Bending HeH₂³⁺

In shape I: Nuclei 1–3, of charges 1, 2, 1, are fixed in the xy plane with R₁₂ = 2.2, R₂₃ = 3.3 and an angle of 60° at 2, which the x axis bisects. The angle opens to 90° in II, 120° in III, 150° in IV and 170° in V. An electron in ℝ³ has H = −½Δ − Σ Zᵢ/rᵢ in atomic units, Zᵢ being the 3 charges and rᵢ its distances to them. How do I, II, III, IV and V rank by the ground energy E, and by E + U with the nuclear repulsion U?

Bounds are rounded outwards (lower ones down, upper ones up). Differences come from the printed bounds.

First, each one's point group, its repulsion, and the upper bound from an atomic orbital exp(−Zᵢrᵢ) on the best site:
I (Cs): U = 2/2.2 + 1/√8.47 + 2/3.3 is in [1.858755, 1.858756]. Site 2 feels the potential 1/2.2 + 1/3.3 ≈ 0.758, and gives E ≤ −2.75.
II (Cs): U = 2/2.2 + 2/3.3 + 1/√15.73 is in [1.767287, 1.767288]. Site 2 is as in I.
III (Cs): U = 2/2.2 + 2/3.3 + 1/√22.99 is in [1.723711, 1.723712]. Site 2 is as in I.
IV (Cs): U = 2/2.2 + 2/3.3 + 1/5.320215 is in [1.703113, 1.703114]. Site 2 is as in I.
V (Cs): U = 2/2.2 + 2/3.3 + 1/5.479910 is in [1.697636, 1.697637]. Site 2 is as in I.

By Lieb's monotonicity theorem, E can't fall if none of the 3 distances shrinks.
E(I) ≤ E(II): going from one to the other stretches R₁₃ from 2.91 to 3.97.
E(II) ≤ E(III): going from one to the other stretches R₁₃ from 3.97 to 4.79.
E(III) ≤ E(IV): going from one to the other stretches R₁₃ from 4.79 to 5.32.
E(IV) ≤ E(V): going from one to the other stretches R₁₃ from 5.32 to 5.48.

Write E = −k²/2. Relative to −½Δ + k²/2, each k/rᵢ has the eigenvalue 1/n on the nth shell of Sturmians (hydrogen orbitals with exponent k) about its site. Raising these to 1/(N+1) past shell N can only strengthen the attraction, and dropping them only weaken it, so finite matrices enclose E (Birman–Schwinger). The table has these enclosures, and how many of the 10 pairs they order.
N | I | II | III | IV | V | by E | by E+U | time
2 | [−3.57, −2.10] | [−3.57, −2.10] | [−3.57, −2.10] | [−3.57, −2.10] | [−3.57, −2.10] | 0 | 0 | 0.1 s
4 | [−2.99, −2.46] | [−2.99, −2.45] | [−2.99, −2.44] | [−2.99, −2.43] | [−2.99, −2.43] | 0 | 0 | 80 ms
6 | [−2.86, −2.65] | [−2.85, −2.64] | [−2.85, −2.64] | [−2.85, −2.63] | [−2.85, −2.63] | 0 | 0 | 0.2 s
8 | [−2.82, −2.70] | [−2.81, −2.70] | [−2.81, −2.70] | [−2.81, −2.69] | [−2.81, −2.69] | 0 | 3 | 0.5 s
12 | [−2.786, −2.747] | [−2.783, −2.743] | [−2.780, −2.740] | [−2.778, −2.738] | [−2.778, −2.737] | 0 | 7 | 4.4 s

N = 12 leaves open III/IV, III/V, IV/V in E + U. The ground state is invariant under its point group, and the same shells give a floor ρ under the second invariant level. So an invariant Gaussian trial function with variance σ² has Temple's E ≥ ⟨H⟩ − σ²/(ρ − ⟨H⟩).
III: 246 functions (5.1 s) give E ≤ ⟨H⟩ ≤ −2.7639658 and σ² ≤ 0.000112; with ρ = −1.55, E(III) ≥ −2.7639658 − 0.000112/1.2139658 ≥ −2.764059.
IV: 246 functions (4.3 s) give E ≤ ⟨H⟩ ≤ −2.7622681 and σ² ≤ 0.000116; with ρ = −1.54, E(IV) ≥ −2.7622681 − 0.000116/1.2222681 ≥ −2.762364.
V: 246 functions (4.6 s) give E ≤ ⟨H⟩ ≤ −2.7617596 and σ² ≤ 0.000123; with ρ = −1.53, E(V) ≥ −2.7617596 − 0.000123/1.2317596 ≥ −2.761860.

With the best bounds above, the differences in E are II − I in [0.000, 0.036] (0 by Lieb), III − II in [0.000, 0.020] (0 by Lieb), IV − III in [0.00160, 0.00180] and V − IV in [0.00040, 0.00061]. So I ≤ II ≤ III < IV < V. The differences in E + U are IV − V in [0.00487, 0.00507], III − IV in [0.01880, 0.01900], II − III in [0.024, 0.044] and I − II in [0.055, 0.092]. So V < IV < III < II < I.